Bose–Hubbard model on the face-centred cubic lattice at filling 2

Each site of the infinite face-centred cubic lattice holds any number of bosons, n = b†b. A site has 12 neighbours.
H = −Σ_⟨ij⟩ K_ij + Σ u_i, with K_ij = b_i†b_j + h.c. and u = 15n(n − 1).
Bound e, the lowest energy per site at mean density ⟨n⟩ = 2.

Bounds and percentage ranges are rounded outwards (lower ends down, upper ends up). Gaps and other percentages come from the printed numbers.

Anderson's bound writes H as a sum of overlapping cluster Hamiltonians h, each at least its lowest level. A chemical potential handles the density: replacing u by v = u − 30n shifts e by −60. Each h conserves N = Σ n, so small N can be diagonalized (levels at or near the minimum are rounded down, to certified floors). For the tail of large N, h is bounded by a sum of one-site floors, since ±K_ij ≤ n_i + n_j.
A bond has h = −K₁₂ + (1/12)(v₁ + v₂). On |2, 2⟩, |3, 1⟩, |4, 0⟩ (symmetrized) it is [−5, −2√3, 0; −2√3, −5/2, −2; 0, −2, 5]. For N = 0…4 the lowest levels are 0, −3.5, −6.108, −7.405, −7.5412. For whole n the floor is 1.25n² − 4.75n ≥ 1.5n − 7.5 on each end, so h ≥ 1.5N − 15, which is at least −7.5 from N = 5 on. So e ≥ 60 + 6 × (−7.5412) ≥ 14.752.

For the star of bonds around a site, let h be 0.26u − 7.8n at the centre, plus the mean of 0.74u − 24.4n − 6K over its 12 neighbours. For N = 0…27 the lowest levels are 0, −8.28, −12.004, −15.223, −18.18, −20.952, −23.574, −26.064, −28.433, −30.683, −32.812, −34.816, −36.685, −38.404, −39.957, −41.333, −42.53, −43.558, −44.426, −45.143, −45.715, −46.146, −46.436, −46.585, −46.5873, −46.44, −46.137, −45.676, and none is below −45.056 from there to N = 36. For whole n the floor is 3.9n² − 17.7n ≥ 1.2n − 22.2 on the centre and 0.925n² − (83/24)n ≥ 1.2n − 5.65 on each of 12 tips, so h ≥ 1.2N − 90, which is at least −45.6 from N = 37 on. The stars add up to H with u replaced by u − 32.2n, so e ≥ 64.4 − 46.5873 ≥ 17.812.

Trial states bound e from above. The best Gutzwiller product of one-site states that was found has probabilities P(0), P(1), … ≈ 0.009, 0.221, 0.550, 0.201, 0.018, 0.001, <0.001, … with |⟨b⟩| = 1.24. From its unrounded amplitudes, on-site energy 38.075 and hopping −18.546 give e ≤ 19.529. Products of clusters of 2 sites, holding 1/12 of the bonds, give 19.516. Those of 3 sites, holding 1/6 of the bonds, give 19.501. Those of 4 sites, holding 1/4 of the bonds, give 19.485.

In the table, a cluster's bonds first have equal weights within a class, each with its share of its ends. Then each u, n and bond gets its own weight. The chemical potential is optimized for every entry. Sectors up to the listed N are certified one by one, on symmetric states, which hold the lowest level by Perron–Frobenius. A 4-clique is four mutually bonded sites, and also counts as two triangles on one bond. An asterisk means that the tail's floor is reached, so a higher N could do better. The stars worked out above go to a higher N than their row, and prove more. Gaps from the reweighted bounds to 19.485 are relative to T = 18.6, the size of the hopping energy in the cluster product.
clusters | sites | N ≤ | states in the largest sector | e ≥ (equal) | e ≥ (reweighted) | gap | seconds
bonds | 2 | 24 | 13 | 14.752 | 14.752 | 25% | 0.05
triangles | 3 | 9 | 12 | 16.549 | 16.549 | 16% | 0.03
4-cliques | 4 | 12 | 34 | 17.363 | 17.363 | 11% | 0.07
two triangles on one bond | 4, 4, 4 | 12 | 140 | 17.329 | 17.362 | 11% | 0.4
stars | 13 | 35 | 62458 | 15.971* | 17.782* | 9.2% | 35

For the stars, leaving the weights of n or of u unoptimized gives 17.463 or 16.978. With all weights free, also making equivalent sites agree on every P(n) up to n = 5 gives 18.159. Thus 18.159 ≤ e ≤ 19.485, and the Gutzwiller bound is too high by 0.23% to 7.4% of T.

With the hopping scaled by s, using reweighted 4-cliques:
s | e ≥ | Gutzwiller e ≤ | its largest |⟨b⟩|
1/4 | 29.177 | 30.000 | 0
1/2 | 26.295 | 27.838 | 1.06
3/4 | 22.108 | 23.978 | 1.19
5/4 | 12.326 | 14.756 | 1.28
3/2 | 7.108 | 9.769 | 1.30
2 | −3.681 | −0.628 | 1.33
As e is concave in s, the true hopping energy at s = 1 is at least (−3.681 − 19.485)/1 = −23.166 and at most (19.485 − 26.295)/0.5 = −13.62.